Replacing the long-range repulsion in an acyclic C₉H₁₁ radical by a short-range lower bound

The molecule is C₉H₁₁, with the SMILES [CH2]C(C=C)=C(C=C)C=C. Its nine carbons, numbered in that order, have one π orbital each, and the eight bonds are 1–2–3–4, 5–6–7, 8–9, 2–5 and 5–8. The Hamiltonian is H = −t Σ hᵢⱼ + U Σ nᵢ↑nᵢ↓ + Σ Vᵢⱼ(nᵢ − 1)(nⱼ − 1), where hᵢⱼ = Σσ (c†ᵢσ cⱼσ + h.c.) hops along a bond. Here t = 2.4 eV and U = 11.13 eV. The geometry is idealized as flat, with bonds of 1.4 Å and 120° angles; 5–2–3–4, 1–2–5–8, 2–5–6–7 and 2–5–8–9 are trans. The last sum has each pair of atoms once. At r Å apart, Vᵢⱼ is the Mataga–Nishimoto form U/(1 + Ur/14.4) rounded to 0.01 eV, which at the shortest distances gives 5.35 eV at 1.40 Å, 3.87 eV at 2.425 Å and 3.52 eV at 2.80 Å.

E₀ is the lowest energy of this finite Pariser–Parr–Pople model with nine π electrons. How much of the repulsion can a short-range model keep, while staying below it as an operator?

Bounds are rounded outwards (lower ones down, upper ones up), and the uniform repulsion W is rounded down. Errors come from the printed numbers.

Up to one-body terms the repulsion is ½Σᵢⱼ Vᵢⱼnᵢnⱼ, with Vᵢᵢ = U. Some of its rows are:
atom 1: 11.13, 5.35, 3.87, 3.52, 3.87, 3.52, 2.62, 2.88, 2.34
atom 2: 5.35, 11.13, 5.35, 3.87, 5.35, 3.87, 2.88, 3.87, 2.88
atom 3: 3.87, 5.35, 11.13, 5.35, 3.87, 2.88, 2.34, 3.52, 2.62
atom 4: 3.52, 3.87, 5.35, 11.13, 2.88, 2.34, 1.95, 2.62, 2.09
atom 5: 3.87, 5.35, 3.87, 2.88, 11.13, 5.35, 3.87, 5.35, 3.87
atom 6: 3.52, 3.87, 2.88, 2.34, 5.35, 11.13, 5.35, 3.87, 3.52
atom 7: 2.62, 2.88, 2.34, 1.95, 3.87, 5.35, 11.13, 3.52, 3.87
atom 8: 2.88, 3.87, 3.52, 2.62, 5.35, 3.87, 3.52, 11.13, 5.35

Put xᵢ = nᵢ − 1, so that Σxᵢ = 0; all eigenvalues below are on such neutral vectors. If V − W is positive semidefinite on them, dropping ½x·(V − W)x can only lower the energy. This is Onsager's argument, and it leaves the repulsion W and a one-body potential. The simpler model's ground state, tried in the full H, also gives an upper bound. A uniform on-site W can be as large as V's least eigenvalue, 4.568 eV, whose charge pattern is (0.21, −0.55, 0.30, −0.12, 0.58, −0.30, 0.09, −0.32, 0.10). With W = 4.56 eV, the dropped term's mean in H's numerical ground state is spread over V's eigenvectors as follows.

eigenvalue v | ⟨x²⟩ along it | ½(v − 4.56)⟨x²⟩
4.568 | 0.5192 | 0.002
5.103 | 0.4820 | 0.131
5.391 | 0.4549 | 0.189
5.990 | 0.4245 | 0.304
7.188 | 0.2544 | 0.334
8.493 | 0.1540 | 0.303
9.453 | 0.0934 | 0.229
13.427 | 0.0423 | 0.188

A small semidefinite program then chooses, for each of three ranges, a W that is positive semidefinite on neutral vectors and makes that mean nearly least, and V − W ⪰ 0 is checked exactly after rounding. The table has each entry where some W isn't 0.

atom or pair | V | W on-site | W up to one bond | W up to two bonds
1 | 11.13 | 6.13 | 6.62 | 5.84
2 | 11.13 | 3.75 | 6.07 | 6.68
3 | 11.13 | 4.62 | 6.36 | 5.96
4 | 11.13 | 5.80 | 7.30 | 8.47
5 | 11.13 | 4.40 | 5.73 | 7.25
6 | 11.13 | 4.50 | 6.77 | 7.30
7 | 11.13 | 6.06 | 7.08 | 7.37
8 | 11.13 | 4.66 | 6.62 | 6.91
9 | 11.13 | 5.89 | 7.21 | 6.86
1–2 | 5.35 | 0 | 0.83 | 0.66
2–3 | 5.35 | 0 | 0.78 | 0.83
2–5 | 5.35 | 0 | 0.71 | 1.51
3–4 | 5.35 | 0 | 1.28 | 1.61
5–6 | 5.35 | 0 | 0.77 | 1.68
5–8 | 5.35 | 0 | 0.67 | 1.58
6–7 | 5.35 | 0 | 1.59 | 1.76
8–9 | 5.35 | 0 | 1.59 | 1.32
1–3 | 3.87 | 0 | 0 | −0.72
1–5 | 3.87 | 0 | 0 | 0.11
2–4 | 3.87 | 0 | 0 | 0.43
2–6 | 3.87 | 0 | 0 | 0.40
2–8 | 3.87 | 0 | 0 | 0.48
3–5 | 3.87 | 0 | 0 | 0.17
5–7 | 3.87 | 0 | 0 | 0.39
5–9 | 3.87 | 0 | 0 | 0.25
6–8 | 3.87 | 0 | 0 | 0.51

Each interacting model's energy is certified by Barta's inequality in Lieb's cone of spin-reflection-positive states, in about 0.2 s. The best determinant found gives −13.002 eV, which is 1.875 eV above the last row's upper bound. Errors are measured from that bound, as shares of this correlation energy.

W | largest eigenvalue of V − W | dropped term's mean in H's state | Σ⟨nᵢ↑nᵢ↓⟩ in the simpler model | E₀ ≥ | E₀ ≤ | lower bound's error
none (Hartree) | 13.43 | 7.207 | 2.19 | −25.019 | −11.669 | 541%
uniform on-site | 8.87 | 1.680 | 1.44 | −16.779 | −14.611 | 101%
on-site | 8.20 | 1.191 | 1.35 | −16.208 | −14.713 | 71%
up to one bond | 5.12 | 0.493 | 1.27 | −15.399 | −14.845 | 28%
up to two bonds | 5.14 | 0.319 | 1.25 | −15.215 | −14.857 | 18%
all of V | 0.00 | 0.000 | 1.21 | −14.878 | −14.877 | –

Cutting V off in the fluctuations x, while keeping the one-body potential, isn't safe. Taking U alone or U and the bonds' Vᵢⱼ as W leaves least eigenvalues of −6.56 and −7.66 eV in V − W, and gives energies of about −10.123 and −14.869 eV, both above E₀.